Testing twelve moments of three boson modes

The a are boson annihilation operators. Does any state have these means?
  (a) ⟨a₂²⟩ = −0.2, ⟨a₁a₂³⟩ = 0.4, ⟨a₁†a₁⟩ = 0.45, ⟨a₂†a₂⟩ = 0.35, ⟨a₂†²a₂²⟩ = 0.4, ⟨a₁†a₁a₂²⟩ = 0, ⟨a₂†a₁a₂²⟩ = −0.2, ⟨a₃†a₁²a₂⟩ = −0.1, ⟨a₂†a₃†a₁²⟩ = 0.5, ⟨a₂†²a₃†a₁⟩ = 0, ⟨a₁†a₂†a₁a₂⟩ = 0, ⟨a₁†a₃†a₁a₃⟩ = 0.3
  (b) ⟨a₂²⟩ = 0.4, ⟨a₁a₂³⟩ = −0.1, ⟨a₁†a₁⟩ = 0.74, ⟨a₂†a₂⟩ = 0.48, ⟨a₂†²a₂²⟩ = 0.28, ⟨a₁†a₁a₂²⟩ = 0, ⟨a₂†a₁a₂²⟩ = −0.4, ⟨a₃†a₁²a₂⟩ = 0.1, ⟨a₂†a₃†a₁²⟩ = −0.2, ⟨a₂†²a₃†a₁⟩ = −0.1, ⟨a₁†a₂†a₁a₂⟩ = 0.12, ⟨a₁†a₃†a₁a₃⟩ = 0.12
  (c) ⟨a₂²⟩ = 0.2, ⟨a₁a₂³⟩ = 0, ⟨a₁†a₁⟩ = 0.3, ⟨a₂†a₂⟩ = 0.3, ⟨a₂†²a₂²⟩ = 0.2, ⟨a₁†a₁a₂²⟩ = 0.5, ⟨a₂†a₁a₂²⟩ = 0.1, ⟨a₃†a₁²a₂⟩ = −0.3, ⟨a₂†a₃†a₁²⟩ = 0, ⟨a₂†²a₃†a₁⟩ = −0.3, ⟨a₁†a₂†a₁a₂⟩ = 0.15, ⟨a₁†a₃†a₁a₃⟩ = 0.45
  (d) ⟨a₂²⟩ = 0.2, ⟨a₁a₂³⟩ = 0.2, ⟨a₁†a₁⟩ = 0.55, ⟨a₂†a₂⟩ = 1, ⟨a₂†²a₂²⟩ = 1, ⟨a₁†a₁a₂²⟩ = 0.6, ⟨a₂†a₁a₂²⟩ = 0.2, ⟨a₃†a₁²a₂⟩ = 0, ⟨a₂†a₃†a₁²⟩ = 0.8, ⟨a₂†²a₃†a₁⟩ = 0.2, ⟨a₁†a₂†a₁a₂⟩ = 0.25, ⟨a₁†a₃†a₁a₃⟩ = 0.05

(a) For A = x₁·a₁†a₂† + x₂·a₁†a₂ + x₃·a₃†a₁ + x₄·a₂² with real x, every state has ⟨A†A⟩ = xᵀMx ≥ 0. Here Mᵢⱼ is the real part of ⟨Oᵢ†Oⱼ⟩, for the operators O in A. The given means are real, so the adjoint of each operator has the same mean:
  M₁₁ = 1 + ⟨a₁†a₁⟩ + ⟨a₂†a₂⟩ + ⟨a₁†a₂†a₁a₂⟩; M₁₂ = ⟨a₂²⟩ + ⟨a₁†a₁a₂²⟩; M₁₃ = ⟨a₃†a₁²a₂⟩; M₁₄ = ⟨a₁a₂³⟩
  M₂₂ = ⟨a₂†a₂⟩ + ⟨a₁†a₂†a₁a₂⟩; M₂₃ = ⟨a₂†a₃†a₁²⟩; M₂₄ = ⟨a₂†a₁a₂²⟩
  M₃₃ = ⟨a₁†a₁⟩ + ⟨a₁†a₃†a₁a₃⟩; M₃₄ = ⟨a₂†²a₃†a₁⟩
  M₄₄ = ⟨a₂†²a₂²⟩
With the given numbers, M = [[1.8, −0.2, −0.1, 0.4], [−0.2, 0.35, 0.5, −0.2], [−0.1, 0.5, 0.75, 0], [0.4, −0.2, 0, 0.4]]. No principal 2 × 2 minor is negative. Completing squares,
  20xᵀMx = 2(2x₁ − x₂ + 2x₄)² + 5(x₂ + 2x₃)² + (1/7)(14x₁ − x₃)² − (36/7)x₃².

The squared forms are independent, so a negative coefficient makes xᵀMx negative for some x, and no state has these means. For example, A = −a₃†a₁ + 2a₁†a₂ + a₂² demands ⟨a₁†a₁⟩ + 4⟨a₂†a₂⟩ + 4⟨a₂†a₁a₂²⟩ − 2⟨a₂†²a₃†a₁⟩ − 4⟨a₂†a₃†a₁²⟩ + 4⟨a₁†a₂†a₁a₂⟩ + ⟨a₁†a₃†a₁a₃⟩ + ⟨a₂†²a₂²⟩ ≥ 0, but 0.45 + 4·0.35 + 4·(−0.2) − 4·0.5 + 0.3 + 0.4 = −0.25.

(b) With the given numbers, M = [[2.34, 0.4, 0.1, −0.1], [0.4, 0.6, −0.2, −0.4], [0.1, −0.2, 0.86, −0.1], [−0.1, −0.4, −0.1, 0.28]]. Completing squares,
  50xᵀMx = (10/3)(2x₁ + 3x₂ − x₃ − 2x₄)² + (1/6)(25x₁ − 35x₃ + 2x₄)² − (1/2)(x₁ − 315x₃)² + 49448x₃².

No state has these means: A = a₃†a₁ + 2a₁†a₂ + 2a₂² demands ⟨a₁†a₁⟩ + 4⟨a₂†a₂⟩ + 8⟨a₂†a₁a₂²⟩ + 4⟨a₂†²a₃†a₁⟩ + 4⟨a₂†a₃†a₁²⟩ + 4⟨a₁†a₂†a₁a₂⟩ + ⟨a₁†a₃†a₁a₃⟩ + 4⟨a₂†²a₂²⟩ ≥ 0, but 0.74 + 4·0.48 + 8·(−0.4) + 4·(−0.1) + 4·(−0.2) + 4·0.12 + 0.12 + 4·0.28 = −0.02.

(c) With the given numbers, M = [[1.75, 0.7, −0.3, 0], [0.7, 0.45, 0, 0.1], [−0.3, 0, 0.75, −0.3], [0, 0.1, −0.3, 0.2]]. Completing squares,
  20xᵀMx = (x₂ − 3x₃ + 2x₄)² + (3/2)(−2x₁ + x₂ + 2x₃)² + (1/26)(34x₁ + 13x₂)² − (201/13)x₁².

No state has these means: A = a₃†a₁ − 2a₁†a₂ + a₁†a₂† + 2a₂² demands 1 + 2⟨a₁†a₁⟩ − 4⟨a₂²⟩ + 5⟨a₂†a₂⟩ + 4⟨a₁a₂³⟩ − 8⟨a₂†a₁a₂²⟩ + 4⟨a₂†²a₃†a₁⟩ + 2⟨a₃†a₁²a₂⟩ − 4⟨a₂†a₃†a₁²⟩ − 4⟨a₁†a₁a₂²⟩ + 5⟨a₁†a₂†a₁a₂⟩ + ⟨a₁†a₃†a₁a₃⟩ + 4⟨a₂†²a₂²⟩ ≥ 0, but 1 + 2·0.3 − 4·0.2 + 5·0.3 − 8·0.1 + 4·(−0.3) + 2·(−0.3) − 4·0.5 + 5·0.15 + 0.45 + 4·0.2 = −0.3.

(d) With the given numbers, M = [[2.8, 0.8, 0, 0.2], [0.8, 1.25, 0.8, 0.2], [0, 0.8, 0.6, 0.2], [0.2, 0.2, 0.2, 1]]. Completing squares,
  20xᵀMx = (4/3)(4x₂ + 3x₃ + x₄)² + (1/33)(48x₁ + 11x₂ − 4x₄)² + (2/275)(27x₁ + 50x₄)² − (478/25)x₁².

No state has these means: A = 4a₃†a₁ − 3a₁†a₂ + a₁†a₂† demands 1 + 17⟨a₁†a₁⟩ − 6⟨a₂²⟩ + 10⟨a₂†a₂⟩ + 8⟨a₃†a₁²a₂⟩ − 24⟨a₂†a₃†a₁²⟩ − 6⟨a₁†a₁a₂²⟩ + 10⟨a₁†a₂†a₁a₂⟩ + 16⟨a₁†a₃†a₁a₃⟩ ≥ 0, but 1 + 17·0.55 − 6·0.2 + 10 − 24·0.8 − 6·0.6 + 10·0.25 + 16·0.05 = −0.35.